Choosing moments to bound the energy of chrysene in the Hubbard model

The molecule is C₁₈H₁₂, with the SMILES c1ccc2c(c1)ccc1c3ccccc3ccc21. Its 18 carbons, numbered in that order, have one π orbital each, and the 21 bonds are 1–2–3–4–5–6, 7–8–…–18, 1–6, 4–18, 5–7, 9–18 and 10–15. The Hamiltonian is H = −t Σ hᵢⱼ + U Σ nᵢ↑nᵢ↓, where hᵢⱼ = Σσ (c†ᵢσ cⱼσ + h.c.) hops along a bond. Here t = 1 and U = 1.5, so energies are in units of t.

E₀ is the lowest energy of this finite lattice model with 18 π electrons. Which of 11 families of constraints raise a lower bound on it most cheaply?

Bounds are rounded outwards (lower ones down, upper ones up), and in the table of candidates, shares between 1.5% and 2% are rounded down. Unless stated otherwise, gaps and percentages come from the printed numbers.

The Hückel levels are ±2.499, ±2.167, ±1.701, ±1.540, ±1.286, ±1.216, ±0.875, ±0.792 and ±0.520, so 18 free electrons close a shell below a gap of 1.040, at a total of −25.19. With the interaction, the best determinant found gives E₀ ≤ −18.442, and a matrix-product state of bond dimension 200 gives E₀ ≤ −19.086. Their difference, 0.644, serves as the correlation energy.

A ground state makes the matrix ⟨A†B⟩ positive semidefinite for A, B in any list of operators, and has ⟨A†(Σnᵢ − 18)⟩ = 0, so the least ⟨H⟩ under these conditions is a lower bound. The first list has 1, cᵢσ, nᵢ, nᵢ↑nᵢ↓, cᵢ↑cᵢ↓, the spins Sᵢ and their adjoints. Averaging over spin rotations, particle–hole conjugation and the twofold symmetry of H leaves 378 unknown moments, and the bound is −25.193, which up to rounding is no better than dropping the interaction. No state has the optimal moments found. They make atom 1 empty, single and double with probabilities p₀ = 0.000, p₁ = 1.000 and p₂ = 0.000, for which Cauchy–Schwarz limits √(⟨h₁₂⟩² + ⟨h₁₆⟩²) to √(8p₁)(√p₀ + √p₂) = 0.00, yet they have √(1.234² + 1.424²) = 1.88.

At atom 4 the equations of motion are
  [c₄↑, H] = −c₃↑ − c₅↑ − c₁₈↑ + 1.5n₄↓c₄↑,
  [n₄↓c₄↑, H] = 1.5n₄↓c₄↑ − (n₄↓c₃↑ − S⁻₄c₃↓ + c†₃↓c₄↑c₄↓) − (n₄↓c₅↑ − S⁻₄c₅↓ + c†₅↓c₄↑c₄↓) − (n₄↓c₁₈↑ − S⁻₄c₁₈↓ + c†₁₈↓c₄↑c₄↓).
They suggest some of these 11 candidates, each taken together with adjoints, spin-rotated images and i ↔ j:
- Hubbard operators: nᵢ↓cᵢ↑ on the 18 atoms
- bond hops: c†ᵢσ cⱼσ′ on the 21 bonds
- bond pairs: cᵢσ cⱼσ′ on the 21 bonds
- spin-dressed electrons: Sᶻᵢcⱼ↑ + S⁻ᵢcⱼ↓ on the 21 bonds
- charge-dressed electrons: nᵢcⱼ↑ on the 21 bonds
- spin twists: Sᵢ×Sⱼ on the 21 bonds
- distant spin dressings: Sᶻᵢcₖ↑ + S⁻ᵢcₖ↓ on the 30 pairs i, k two bonds apart
- distant pair dressings: c†ₖ↓cᵢ↑cᵢ↓ on the 30 pairs i, k two bonds apart
- two-site density matrices: ρ ⪰ 0 on the 21 bonds
- three-site density matrices: ρ ⪰ 0 on the 30 connected triples
- stationarity conditions: ⟨[H, A†B]⟩ = 0, true of any eigenstate, for A and B of the form cᵢ↑ or nᵢ↓cᵢ↑

Each round tries every candidate left. The table gives the share of the remaining gap that it closes, and in brackets the moments that it adds. Of those that close at least 2% and a third of the round's largest share, the best per added moment is kept. A row ends when its family is kept, and too large means over 3500 moments. We stop after five rounds. Figures for sets whose bounds aren't printed use unrounded values.

candidate | round 1 | round 2 | round 3 | round 4 | round 5
Hubbard operators | 93% (117)
bond hops | 76% (593) | 0% (593) | 1.6% (578) | 5% (548)
bond pairs | 38% (220) | 0% (220) | 0% (205) | 0% (205) | 0.5% (190)
spin-dressed electrons | 0% (384) | 53% (541)
charge-dressed electrons | 54% (384) | 23% (541) | 5% (901) | too large | too large
spin twists | 0% (110) | 0% (110) | 0.1% (110) | 1% (110) | 0.2% (290)
distant spin dressings | 0% (665) | 24% (905) | 31% (1475)
distant pair dressings | 0% (705) | 5% (945) | 8% (1501) | too large | too large
two-site density matrices | 28% (11) | 0% (0) | 0% (0) | 0% (0) | 0.1% (0)
three-site density matrices | 62% (551) | 10% (510) | 4% (435) | 3% (405) | 10% (375)
stationarity conditions | 0% (153) | 0% (111) | 0.3% (111) | 0.1% (111) | 1% (96)

round | added | moments | largest block | seconds for the kept set | E₀ ≥ | gap/correlation energy
1 | Hubbard operators | 495 | 18 | 0.2 | −19.520 | 67%
2 | spin-dressed electrons | 1036 | 39 | 1.1 | −19.291 | 32%
3 | distant spin dressings | 2511 | 69 | 11 | −19.228 | 22%
4 | bond hops | 3059 | 69 | 20 | −19.221 | 21%
5 | three-site density matrices | 3434 | 69 | 29 | −19.207 | 19%

The spin-dressed electrons work together with the Hubbard operators: they raise the bound by under 0.001 in round 1, but by 0.229 in round 2. Once the Hubbard operators are in, the gain from bond hops falls from 4.638 to under 0.001. Leaving one family out of the final set multiplies its gap by 3.7 (Hubbard operators), 1.93 (spin-dressed electrons), 1.58 (distant spin dressings), 1.13 (bond hops) and 1.12 (three-site density matrices).

Here are some uncertified moments of the optima found, beside the symmetry-averaged trial state's. Spin correlations are left out where the energy needn't fix them yet.

moment | round 1 | round 2 | round 5 | trial state
⟨n₁↑n₁↓⟩ | 0.174 | 0.188 | 0.190 | 0.199
⟨n₂↑n₂↓⟩ | 0.173 | 0.187 | 0.190 | 0.199
⟨n₃↑n₃↓⟩ | 0.169 | 0.184 | 0.189 | 0.197
⟨n₄↑n₄↓⟩ | 0.182 | 0.198 | 0.203 | 0.211
⟨n₅↑n₅↓⟩ | 0.186 | 0.201 | 0.204 | 0.212
⟨n₆↑n₆↓⟩ | 0.166 | 0.183 | 0.188 | 0.197
⟨n₇↑n₇↓⟩ | 0.164 | 0.181 | 0.185 | 0.196
⟨h₁₂⟩ | 1.206 | 1.202 | 1.190 | 1.195
⟨h₁₆⟩ | 1.343 | 1.363 | 1.371 | 1.385
⟨h₂₃⟩ | 1.332 | 1.353 | 1.361 | 1.376
⟨h₃₄⟩ | 1.132 | 1.135 | 1.131 | 1.129
⟨h₄₅⟩ | 1.027 | 1.043 | 1.049 | 1.066
⟨h₄,₁₈⟩ | 0.931 | 0.936 | 0.939 | 0.931
⟨h₅₆⟩ | 1.099 | 1.105 | 1.105 | 1.105
⟨S₁·S₂⟩ | – | −0.209 | −0.197 | −0.186
⟨S₁·S₆⟩ | – | −0.266 | −0.261 | −0.253
⟨S₂·S₃⟩ | – | −0.262 | −0.257 | −0.250
⟨S₃·S₄⟩ | – | −0.183 | −0.173 | −0.162
⟨S₄·S₅⟩ | – | −0.152 | −0.139 | −0.141
⟨S₄·S₁₈⟩ | – | −0.128 | −0.115 | −0.105

With the multipliers checked in interval arithmetic, the families kept give −19.207 ≤ E₀ ≤ −19.086. For other values of U, here is the bracket with the first list and Hubbard operators, and the share of it that one more family closes.

U | 1 | 2 | 4 | 8 | 16
E₀ ≤ | −20.973 | −17.339 | −11.880 | −6.655 | −3.449
E₀ ≥ | −21.183 | −18.050 | −13.645 | −8.837 | −4.974
bond hops | 0% | 0% | 0% | 0% | 0%
bond pairs | 0% | 0% | 0% | 0% | 0%
spin-dressed electrons | 50% | 53% | 50% | 50% | 53%
charge-dressed electrons | 23% | 22% | 20% | 19% | 16%
spin twists | 0% | 0% | 0% | 0% | 0%
distant spin dressings | 24% | 23% | 20% | 16% | 10%
distant pair dressings | 6% | 4% | 2% | 0.4% | 0.1%
two-site density matrices | 0% | 0% | 0% | 0% | 0%
three-site density matrices | 8% | 11% | 15% | 24% | 34%
stationarity conditions | 0% | 0% | 0% | 0% | 0%